Ising triangle of three spins with a mode that stretches one bond

With Pauli matrices X, Y, Z, and no cut-off on the quanta, whose energy is the unit,
H = h + a†a + gV(a + a†), g = 1.5,
h = X₁ + X₂ + X₃ + 0.25(Z₁Z₂ + Z₁Z₃ + Z₂Z₃),
V = Z₁Z₂.
Enclose the lowest energy E.

Bounds are rounded outwards (lower ones down, upper ones up). Gaps come from the printed numbers.

h has the lowest level −3.0413. With |A|² = A†A, dropping |a + gV|² leaves h − 2.25V² ≥ −5.292, where
V² = 1.
The bound ignores the commutators
C = [h, V] = −2i(Y₁Z₂ + Z₁Y₂),
D = [V, C] = −4(X₁ + X₂),
C†C = 8 + 8X₁X₂.

Eigenstates have ⟨[H, Va]⟩ = ⟨(C − V)a − gV²⟩ = 0. Adding cg times this and its adjoint turns the square into |a + g(1 − c)V − gcC|², and leaves h − g²[(1 + c²)V² − c(1 − c)D + c²C†C]. Its lowest level, a lower bound on E for any c, is at least −4.810 at c = 0.03, −4.546 at 0.05, −4.107 at 0.1, −4.512 at 0.15 and −5.715 at 0.2 (near the best of eleven values tried, 10 ms in all). For c = 0.1 the operator is
h − 2.2725V² + 0.2025D − 0.0225C†C = −2.4525 + 0.19(X₁ + X₂) + X₃ − 0.18X₁X₂ + 0.25(Z₁Z₂ + Z₁Z₃ + Z₂Z₃).

The adiabatic bound works with the coordinate q = (a + a†)/2 instead. The zero-point energy of an oscillator of frequency κ gives a†a ≥ (1 − κ²)q² − (1 − κ)/2, and what is left can be minimized at each q. The lowest level of h + 3qV is concave in q, so it lies above its chords, and its slope is at most 3 in size. At q = −1.75, −1.5, …, 1.75 it is at least −6.483, −5.791, −5.121, −4.484, −3.903, −3.42, −3.105, −3.042, −3.25, −3.665, −4.206, −4.819, −5.474, −6.155, −6.853. With κ = 0.15 the worst piece is −2.069 − 2.724q + 0.9775q² − 0.425, at q ≈ 1.393, so E ≥ −4.392. A finer and wider grid gives −4.389 at κ = 0.15, and a coherent state at q = 1.375 gives E ≤ −3.920.

Ritz gives −3.474 with 1 quantum, −3.677 with 2, −3.906 with 4 and −3.98184 with 8. From below, E ≥ x if every 8×8 pivot Fₙ = h + n − x − (n + 1)g²VFₙ₊₁⁻¹V is positive, where a completed square shows Fₙ ≥ n/2 for large n. With that and Ritz at 26 quanta, E is in [−3.9827879, −3.9827878] (60 ms). Relative to the shift from h's level (≈ 0.941) the gaps are 139% (square), 13% (commutator) and 43% (adiabatic).

uncertified means | h | D | C†C
lowest level at c = 0 | −3.04 | 7.90 | 15.90
at c = 0.1 | −2.89 | 6.96 | 15.89
Ritz state, with ⟨a†a⟩ ≈ 1.6 | −2.19 | 3.91 | 15.99

As g varies, with the lower bounds on the left:
g | square | commutator (c) | adiabatic (κ) | E | coherent state
0.375 | −3.182 | −3.094 (0.15) | −3.119 (0.88) | [−3.072, −3.071] | −3.043
0.75 | −3.604 | −3.253 (0.15) | −3.288 (0.65) | [−3.174, −3.173] | −3.054
1.125 | −4.307 | −3.527 (0.15) | −3.648 (0.3) | [−3.404, −3.403] | −3.229
1.5 | −5.292 | −4.107 (0.1) | −4.389 (0.15) | [−3.983, −3.982] | −3.920
2.25 | −8.104 | −6.542 (0.05) | −6.993 (0.05) | [−6.516, −6.515] | −6.505
3 | −12.042 | −10.409 (0.03) | −10.857 (0.05) | [−10.363, −10.362] | −10.359